Two-dimensional BeB⁸⁺ at a bond length of 1, odd in x: a moment bootstrap for the energy, and which identities to add

An electron moves in the xz plane around two fixed nuclei on the z axis: A, of charge 5, at z = −0.5, and B, of charge 4, at z = 0.5. The boron nucleus is A, not B. The electron's distances are a from A and b from B. E is the lowest level that is odd in x. In atomic units, without the constant Coulomb energy between A and B,
  H = −∇²/2 + V, with V = −5/a − 4/b.
A large variational calculation gives E ≈ −9.74605 (computed), and the continuum for this symmetry starts at 0. The task is to prove a lower bound without a basis set.

The configurations are |a − b| ≤ 1 ≤ a + b. Let c = (a² + b² − 1)/(2ab), the cosine of the angle between the directions to A and B. The lowest state is unique and has no nodes beyond those that its symmetry forces, so it is χ times a function of a and b, where χ = x. As ∇²χ = 0, ∇²(χf) = χΔf, where Δf = ∇²f + 2∇χ·∇f/χ. Then
  |∇a|² = 1, |∇b|² = 1, ∇a·∇b = c, Δa = 3/a, Δb = 3/b.

Let ψ be the lowest state, ⟨X⟩ the mean of X with weight |ψ|², and g = ∇ ln(ψ/χ). For any function f, ⟨f(H − E)⟩ = 0, which after integrating by parts reads
  ⟨f|g|²/2 + f(V − E) − Δf/4⟩ = 0.
For any vector field Y, integrating by parts gives
  ⟨Y·g + div Y/2⟩ = 0,
where div includes the weight |χ|², so that div(h∇v) = ∇h·∇v + hΔv. Here Y and ∇f must stay bounded near the charges, have no jumps, and grow at most like a power, so that no boundary term is left. The bootstrap keeps a few of these identities, forgets that they come from a wave function, and allows any probability distribution of the configuration and of g that satisfies them. The bound is the lowest energy of any allowed distribution. An identity that this distribution already satisfies can't improve it alone. One that it violates may not either, if other distributions tie with it. To prove a bound, add the identities with multipliers, so that f and Y become sums. Completing the square in g gives
  ⟨f(V − E) − Δf/4 + div Y/2 − |Y|²/(2f)⟩ ≤ 0, provided that f ≥ 0.
So if the function in these brackets is nowhere negative with E₀ in place of E, then (E − E₀)⟨f⟩ ≥ 0, and E ≥ E₀. “Proved” means that this was verified rigorously for all configurations by Bernstein subdivision. Proved bounds are rounded down, and the gaps and their percentages come from the bounds and E as printed. Limits are for ε → 0⁺, and a vanishing probability can still add to a mean that is large there. The distributions are rounded, so they meet even the kept identities only to within about 3% of their terms.

Each round scans a list of 28 simple identities for single additions, taking each f with its matching Y. It also looks for groups, by adding all the identities up to some degree and, if they gain, dropping the least useful in turn. It sets aside additions that gain too little, are numerically doubtful, or would bring more than 6 new identities or 17 in all. Of the rest it keeps the one with the largest estimate of ln(old gap/new gap)/(n + 1), even if another has a better bound. Here n is the number of identities added, and the gap is to the computed E. Any other additions shown are picked afterwards, and only if their bounds are worse and don't nearly tie. The tests on the distributions also come afterwards, and play no part in the choice.

Start with (1), (2) and (3):
  (1) f = 1: ⟨|g|²⟩/2 − 5⟨1/a⟩ − 4⟨1/b⟩ − E = 0.
  (2) Y = ∇a: ⟨∇a·g⟩ + 3⟨1/a⟩/2 = 0.
  (3) Y = ∇b: ⟨∇b·g⟩ + 3⟨1/b⟩/2 = 0.
With f = 1 and Y = 3.34∇a + 2.67∇b, E ≥ −18.1 is proved, which leaves a gap of 8.4 to the computed E.
The allowed distribution with the lowest energy is about this one (computed), which no wave function has:
  probability 1 at a = 0.5, b = 1.5 (on the axis, on the side of A), with g = −3.34∇a − 2.67∇b
  probability 3.3ε at a = 1 + ε, b = ε (at B), with g = −3.34∇a − 2.67∇b
  probability 2ε at a = ε, b = 1 + ε (at A), with g = −3.34∇a − 2.67∇b

Round 1. Some of the candidate identities, tested on this distribution with E = −18.1:
  (4) f = b: ⟨b|g|²⟩/2 − 3⟨1/b⟩/4 − 4 − 5⟨b/a⟩ − E⟨b⟩ = 0.
    Here the left side is 27.1 − 3.0 − 4.0 − 25.0 + 27.2 ≈ 22.3.
  (5) Y = b∇a: ⟨b∇a·g⟩ + 3⟨b/a⟩/2 + ⟨c⟩/2 = 0.
    Here the left side is −9.02 + 7.50 + 0.50 ≈ −1.02.
  (6) Y = b∇b: ⟨b∇b·g⟩ + 2 = 0.
    Here the left side is −9.02 + 2.00 ≈ −7.02.
  (7) f = a: ⟨a|g|²⟩/2 − 3⟨1/a⟩/4 − 5 − 4⟨a/b⟩ − E⟨a⟩ = 0.
    Here the left side is 9.0 − 3.0 − 5.0 − 14.5 + 9.1 ≈ −4.4.
  (8) Y = a∇a: ⟨a∇a·g⟩ + 2 = 0.
    Here the left side is −3.01 + 2.00 ≈ −1.01.
  (9) Y = a∇b: ⟨a∇b·g⟩ + 3⟨a/b⟩/2 + ⟨c⟩/2 = 0.
    Here the left side is −3.01 + 5.45 + 0.50 ≈ 2.94.
  (10) f = b³: ⟨b³|g|²⟩/2 − 15⟨b⟩/4 − 5⟨b³/a⟩ − 4⟨b²⟩ − E⟨b³⟩ = 0.
    Here the left side is 61.0 − 5.6 − 43.8 − 9.0 + 61.1 ≈ 63.7.
  (11) Y = b³∇a: ⟨b³∇a·g⟩ + 3⟨b³/a⟩/2 + 3⟨b²c⟩/2 = 0.
    Here the left side is −20.3 + 13.1 + 3.4 ≈ −3.8.
  (12) Y = b³∇b: ⟨b³∇b·g⟩ + 3⟨b²⟩ = 0.
    Here the left side is −20.3 + 6.8 ≈ −13.5.
  (13) f = b²: ⟨b²|g|²⟩/2 − 2 − 5⟨b²/a⟩ − 4⟨b⟩ − E⟨b²⟩ = 0.
    Here the left side is 40.6 − 2.0 − 32.5 − 6.0 + 40.7 ≈ 40.8.
  (14) Y = b²∇a: ⟨b²∇a·g⟩ + 3⟨b²/a⟩/2 + ⟨bc⟩ = 0.
    Here the left side is −13.5 + 9.8 + 1.5 ≈ −2.2.
  (15) Y = b²∇b: ⟨b²∇b·g⟩ + 5⟨b⟩/2 = 0.
    Here the left side is −13.5 + 3.8 ≈ −9.7.
Adding identities to those kept so far would give (computed):
  (4), (5) and (6): E ≥ −10.9
  (7), (8) and (9): E ≥ −11.0
  (10), (11) and (12): E ≥ −11.9
  (4), (5), (8) and (9): E ≥ −10.0
  (13), (14) and (15): E ≥ −11.2
Keep (4), (5), (8) and (9). Leaving one of them out would give, for example (computed):
  (4), (5) and (9) alone: E ≥ −11.6
  (4), (5) and (8) alone: E ≥ −11.1
With f = 1 + 1.04b and Y = (3.32 − 2.54a + 4b)∇a + (0.95 + 3a)∇b, E ≥ −10.06 is proved, which leaves a gap of 0.31.
The allowed distribution with the lowest energy is about this one (computed), which no wave function has:
  probability 0.367 at a = 0.42, b = 1.42 (on the axis, on the side of A), with g = −3.2∇a − 0.89∇b
  probability 0.34 at a = 1.083, b = 0.432 (on the side of B), with g = −1.59∇a − 2.9∇b
  probability 0.2 at a = 0.3, b = 0.7 (between A and B, on the side of A), with g = −3.1∇a − 1.07∇b
  probability 0.065 at a = 0.75, b = 0.25 (between A and B, on the side of B), with g = −1.92∇a − 2.54∇b
  probability 0.028 at a = 2.1, b = 1.1 (on the axis, on the side of B), with g = −1.11∇a − 3.38∇b

Round 2. Some of the candidate identities, tested on this distribution with E = −10.06:
  (16) f = ab: ⟨ab|g|²⟩/2 − 3⟨a/b⟩/4 − 3⟨b/a⟩/4 − 4⟨a⟩ − 5⟨b⟩ − ⟨c⟩/2 − E⟨ab⟩ = 0.
    Here the left side is 3.72 − 0.97 − 1.41 − 2.76 − 4.28 − 0.13 + 5.00 ≈ −0.83.
  (17) Y = ab∇a: ⟨ab∇a·g⟩ + 2⟨b⟩ + ⟨ac⟩/2 = 0.
    Here the left side is −1.69 + 1.71 + 0.12 ≈ 0.14.
  (6) as above.
    Here the left side is −2.51 + 2.00 ≈ −0.51.
  (18) Y = ab∇b: ⟨ab∇b·g⟩ + 2⟨a⟩ + ⟨bc⟩/2 = 0.
    Here the left side is −1.67 + 1.38 + 0.23 ≈ −0.06.
  (7) as above.
    Here the left side is 4.68 − 1.47 − 5.00 − 5.18 + 6.94 ≈ −0.03.
  (13) as above.
    Here the left side is 7.2 − 2.0 − 10.8 − 3.4 + 9.5 ≈ 0.5.
  (14) as above.
    Here the left side is −3.55 + 3.25 + 0.45 ≈ 0.15.
  (15) as above.
    Here the left side is −3.21 + 2.14 ≈ −1.07.
Adding identities to those kept so far would give (computed):
  (6): E ≥ −9.969
  (16), (17) and (18): E ≥ −9.902
  (7): no gain (meaning under about 1% of what is left to gain)
  (13), (14) and (15): E ≥ −9.951
Keep (16), (17) and (18). Leaving one of them out would give, for example (computed):
  (16) and (17) alone: no gain
  (16) and (18) alone: no gain
With f = 1 − 0.06b + 0.04ab and Y = (3.204 − 2.36a + 0.1b + 1.64ab)∇a + (0.4 + 2.7a − 1.8ab)∇b, E ≥ −9.906 is proved, which leaves a gap of 0.16.
The allowed distribution with the lowest energy is about this one (computed), which no wave function has:
  probability 0.642 at a = 0.39, b = 1.09 (on the side of A), with g = −3.25∇a − 0.72∇b
  probability 0.18 at a = 1.6, b = 0.87 (on the side of B), with g = −1.79∇a − 2.21∇b
  probability 0.13 at a = 0.75, b = 0.25 (between A and B, on the side of B), with g = −1.78∇a − 2.1∇b
  probability 0.048 at a = 1.02, b = 0.5 (on the side of B), with g = −1.7∇a − 2.26∇b

Round 3. Some of the candidate identities, tested on this distribution with E = −9.906:
  (7) as above.
    Here the left side is 3.99 − 1.48 − 5.00 − 4.19 + 6.78 ≈ 0.10.
  (19) f = a²: ⟨a²|g|²⟩/2 − 2 − 4⟨a²/b⟩ − 5⟨a⟩ − E⟨a²⟩ = 0.
    Here the left side is 4.27 − 2.00 − 4.05 − 3.42 + 6.75 ≈ 1.55.
  (20) Y = a²∇a: ⟨a²∇a·g⟩ + 5⟨a⟩/2 = 0.
    Here the left side is −2.11 + 1.71 ≈ −0.40.
  (6) as above.
    Here the left side is −2.07 + 2.00 ≈ −0.07.
  (21) Y = a²∇b: ⟨a²∇b·g⟩ + 3⟨a²/b⟩/2 + ⟨ac⟩ = 0.
    Here the left side is −2.06 + 1.52 + 0.26 ≈ −0.28.
Adding identities to those kept so far would give (computed):
  (7): E ≥ −9.900
  (6): E ≥ −9.895
  (19), (20) and (21): E ≥ −9.807
Keep (19), (20) and (21). Leaving one of them out would give, for example (computed):
  (19) and (20) alone: E ≥ −9.831
With f = 1 + 0.347b + 0.26a² − 0.22ab and Y = (2.893 − 1.27a + 1.5b + 0.04a² + 0.4ab)∇a + (0.753 + 2.1a + 0.8a² − 1.4ab)∇b, E ≥ −9.809 is proved, which leaves a gap of 0.063.
The allowed distribution with the lowest energy is about this one (computed), which no wave function has:
  probability 0.534 at a = 0.403, b = 0.945 (on the side of A), with g = −3.08∇a − 0.93∇b
  probability 0.2 at a = 0.91, b = 1.44 (on the side of A), with g = −3.12∇a − 1.05∇b
  probability 0.17 at a = 1.175, b = 0.515 (on the side of B), with g = −1.76∇a − 2.48∇b
  probability 0.06 at a = 0.775, b = 0.225 (between A and B, on the side of B), with g = −1.96∇a − 2.19∇b
  probability 0.036 at a = 0.12, b = 1.12 (on the axis, on the side of A), with g = −3.28∇a − 0.61∇b

Round 4. Some of the candidate identities, tested on this distribution with E = −9.809:
  (15) as above.
    Here the left side is −2.26 + 2.34 ≈ 0.08.
  (14) as above.
    Here the left side is −3.42 + 3.09 + 0.32 ≈ −0.01.
  (6) as above.
    Here the left side is −2.00 + 2.00 ≈ 0.00.
  (13) as above.
    Here the left side is 6.5 − 2.0 − 10.3 − 3.7 + 9.7 ≈ 0.2.
  (7) as above.
    Here the left side is 4.00 − 1.55 − 5.00 − 3.81 + 6.35 ≈ −0.01.
Adding identities to those kept so far would give (computed):
  (15): E ≥ −9.806
  (14): no gain
  (6), (13) and (15): E ≥ −9.788
  (7): E ≥ −9.804
  (6): no gain
Keep (6), (13) and (15). Leaving one of them out would give, for example (computed):
  (6) and (15) alone: E ≥ −9.805
  (6) and (13) alone: E ≥ −9.806
With f = 1 + 0.048b + 0.14a² − 0.261ab + 0.16b² and Y = (2.048 − 0.728a + 1.85b − 0.03a² − 0.3ab)∇a + (1.412 + 1.15a − 1.1b + 0.5a² − 0.84ab + 0.5b²)∇b, E ≥ −9.79 is proved, which leaves a gap of 0.044.
One more round was tried, but did not end in a better proved bound.

With 16 identities, the gap is 0.53% of the first one, and 0.45% of the binding energy.